39 + 8 unequal charges on the sphere S⁴ with the logarithmic repulsion −ln r

47 classical particles lie on the unit sphere in ℝ⁵: 39 of kind A with charge q = 1 and 8 of kind B with charge q = 3. A pair at chord distance r has the energy qq′ times −ln r. Enclose the lowest total energy E₀.

Bounds are rounded outwards (lower ones down, upper ones up). Unless stated otherwise, gaps come from the printed bounds, and shares of the gap are rounded so that they add up.

With t = x·y = 1 − r²/2, two unit charges have f(t) = −½ ln(2 − 2t). The zonal polynomials of S⁴ are P₁ = t, P₂ = (5t² − 1)/4, P₃ = (7t³ − 3t)/4, P₄ = (21t⁴ − 14t² + 1)/8, … By the addition theorem, Σ_ij z_i z_j P_k(t_ij) ≥ 0 for any weights z.

First take z = q. Then any h = Σ c_k P_k ≤ f with c₁, c₂, … ≥ 0 gives E₀ ≥ [3969c₀ − 111h(1)]/2, as Σq = 63 and Σq² = 111. That is the Delsarte–Yudin problem for M = 1323/37 ≈ 35.757 equal particles. If their low multipoles vanished, a particle's partners would have Σ t^j = M⟨t^j⟩ − 1, with the uniform average ⟨t^j⟩, that is −1, 6.1514, −1, 2.0649, −1, 0.7027, … The best h of degree m touches f at the nodes t of their Gauss or Radau rule, with weights w, and proves 55.5 Σ w f. The table uses the unrounded t and w.
m | t (w) | f(t) | lower bound
1 | −0.029 (34.76) | −0.3608 | −695.9
2 | −1 (5.47), 0.153 (29.29) | −0.6931, −0.2638 | −639.2
3 | −0.489 (15.79), 0.354 (18.96) | −0.5455, −0.1279 | −612.78
4 | −1 (1.36), −0.347 (17.63), 0.411 (15.76) | −0.6931, −0.4957, −0.08171 | −608.81
5 | −0.802 (3.6), −0.263 (16.62), 0.430 (14.54) | −0.6410, −0.4632, −0.06539 | −608.09

A single h touches f at the same t for all pairs, whatever their charges. Instead give pairs of the kinds a and b their own h_ab = c_ab + Σ G_k[a, b] P_k ≤ f. If the matrices G_k are positive semidefinite, each multipole term T_k = ½ Σ_ij q_i q_j G_k[a_i, a_j] P_k(t_ij) is nonnegative, and E is a constant plus Σ_pairs qq′(f − h_ab) + Σ T_k. A certificate of degree 4, checked in interval arithmetic, is
h_AA = −0.285408 + 0.59594 P₁ + 0.2807 P₂ + 0.14403 P₃ + 0.05153 P₄
h_AB = −0.287519 + 0.58174 P₁ + 0.2565 P₂ + 0.1114 P₃ + 0.03098 P₄
h_BB = −0.290944 + 0.56789 P₁ + 0.23439 P₂ + 0.08734 P₃ + 0.01863 P₄
The G_k pass an exact positivity test, with determinants 6.9×10⁻⁶, 1.0×10⁻⁶, 0.00017, 2.4×10⁻⁷. The constant is qq′c_ab for each pair, less ½q² Σ_k G_k[a, a] for each particle:
E₀ ≥ 741 × (−0.285408) + 936 × (−0.287519) + 252 × (−0.290944) − 19.5 × 1.0722 − 36 × 0.90825 = −607.5279.

Semidefinite programs give the best certificates. The middle columns are the dual optimum's nearest shell with at least 0.05 partners, as t (partners), and are uncertified.
degree | A around A | A around B | B around B | lower bound | seconds
1 | −0.004 (38) | −0.037 (39) | −0.072 (7) | −695.7 | 0.08
2 | 0.193 (32.41) | 0.138 (31.81) | 0.08 (6.44) | −638.8 | 0.1
4 | 0.515 (15.03) | 0.358 (19.54) | 0.223 (4.28) | −607.52 | 0.2
5 | 0.57 (12.24) | 0.375 (16.4) | 0.221 (5.5) | −605.983 | 0.3
6 | 0.568 (12.94) | 0.401 (12.05) | 0.249 (6.42) | −605.659 | 0.3
10 | 0.57 (12.64) | 0.402 (12.26) | 0.245 (6.39) | −605.644 | 0.6
18 | 0.57 (12.64) | 0.402 (12.26) | 0.245 (6.39) | −605.644 | 0.8

The best of 720 numerical descents has its nearest pairs in these ranges (up to four in a row).
pairs | t (partners) | energy of all such pairs
A around A | 0.69 to −0.93 (38) | −201.1017
A around B | 0.48 to 0.28 (13.5), 0.14 to 0.07 (0.63), −0.04 to −0.57 (19.63), −0.64 to −0.89 (5.13) | −329.3440
B around B | 0.28 to 0.2 (5), −0.46 to −0.51 (1.5), −0.68 (0.5) | −74.7626
So −605.644 ≤ E₀ ≤ −605.208. Relative to the correlation energy (the 71.88 saved over random positions), the gap is 4.0% with a single h of degree 5, and with matrices 126% at degree 1, 47% at 2, 3.2% at 4, 1.1% at 5, 0.63% at 6, 0.61% at 10 and 0.61% at 18.

From unrounded values, the last gap comes from f − h on AA pairs (27%), f − h on AB pairs (22%), T₆ (16%), T₅ (8%) and other terms, each no larger (27% in all). In the degree-18 certificate, the top eigenvectors of G₁, G₂, …, times the charges, weight a B 2.9, 2.63, 2.11, 1.31, 0.31, −1.12 times as much as an A, against the charge ratio 3.